An electron in a tetragonal nanocrystal with 28 facets

In nm, the crystal is cut out by x + y ≤ 3, x + z ≤ 3, x + y + z ≤ 4 and x + 2z ≤ 4, with their images under all sign changes and the exchange of x and y. Bound the lowest eigenvalue λ of the continuum −∇² with hard walls, and the confinement energy 38.1λ/m meV for an effective mass of m = 0.04 electron masses.

Bounds are rounded outwards (lower ones down, upper ones up). Gaps, percentages and energies in meV come from the printed bounds.

facet | copies | corners | area | distance from (0, 0, 0) | copies×area/distance
x + y = 3 | 4 | (2, 1, −1), (1, 2, −1), (0, 3, 0), (1, 2, 1), (2, 1, 1), (3, 0, 0) | 4√2 | 3√2/2 | 32/3
x + z = 3 | 8 | (3, 0, 0), (2, 1, 1), (2, −1, 1) | √2 | 3√2/2 | 16/3
x + y + z = 4 | 8 | (2, 1, 1), (1, 2, 1), (4/3, 4/3, 4/3) | √3/6 | 4√3/3 | 1
x + 2z = 4 | 8 | (4/3, −4/3, 4/3), (2, −1, 1), (2, 1, 1), (4/3, 4/3, 4/3), (0, 0, 2) | 5√5/3 | 4√5/5 | 50/3

The volume is 16 + 8 + 16/9 + 160/9 = 392/9, and a ball of that volume has a lower level (Faber–Krahn), so λ ≥ 2.071. A trial state that is constant on scaled copies of the surface gives λ ≤ π²Σ(area/distance)/(3×volume) ≈ π²×33.667/(3×43.556), at most 2.543.

The section at height z or −z has the area S = 18 − 4z² for 0 ≤ z ≤ 1, 32 − 16z − 2z² for 1 ≤ z ≤ 4/3 and 64 − 64z + 16z² for 4/3 ≤ z ≤ 2. By Faber–Krahn in the plane it costs at least V = (2.4048255…)²π/S, so the lowest level of −f″ + Vf is a lower bound. With each slab's least V, integrate −f″ + Vf = 1.86f downwards from f(2) = 0:

down to z | largest S | V ≥ | −f′/f
1.9 | 0.1600 | 113 | 13.5
1.8 | 0.6400 | 28.3 | 7.10
1.7 | 1.440 | 12.6 | 4.83
1.6 | 2.560 | 7.09 | 3.62
1.5 | 4.000 | 4.54 | 2.86
1.4 | 5.760 | 3.15 | 2.33
1.3 | 7.820 | 2.32 | 1.93
1.2 | 9.920 | 1.83 | 1.61
1.1 | 11.98 | 1.51 | 1.36
1 | 14.00 | 1.29 | 1.14
0.9 | 14.76 | 1.23 | 0.970
0.8 | 15.44 | 1.17 | 0.821
0.7 | 16.04 | 1.13 | 0.691
0.6 | 16.56 | 1.09 | 0.574
0.5 | 17.00 | 1.06 | 0.467
0.4 | 17.36 | 1.04 | 0.368
0.3 | 17.64 | 1.02 | 0.273
0.2 | 17.84 | 1.01 | 0.183
0.1 | 17.96 | 1.01 | 0.096
0 | 18.00 | 1.00 | 0.0098

With no node and f still growing at the middle, λ ≥ 1.86. Among states even under x → −x, y → −y and z → −z, Liu's Crouzeix–Raviart bound (10606 faces) puts the first two levels above 2.14 and 5.5. Given the second, Lehmann–Goerisch turns each Ritz upper bound into a lower one, here with polynomials on 74 tetrahedra:

degree | functions | lower | upper | gap/upper | time
2 | 98 | 2.232 | 2.284 | 2.3% | 20 ms
3 | 329 | 2.2520 | 2.2538 | 0.080% | 40 ms
4 | 780 | 2.25265 | 2.25306 | 0.018% | 0.1 s
6 | 2638 | 2.252830 | 2.252898 | 0.0030% | 0.5 s

With 2.252830 ≤ λ ≤ 2.252898, the energy is 2145.82 to 2145.89 meV, of which Faber–Krahn proves 92% and the slices 83%. The lowest level that is odd under x → −x lies in [4.1877, 4.1889], by the same method, so it is 1842.8 to 1844.2 meV higher. The lowest level that is odd under z → −z lies in [5.3785, 5.3803], by the same method, so it is 2977.1 to 2979.0 meV higher.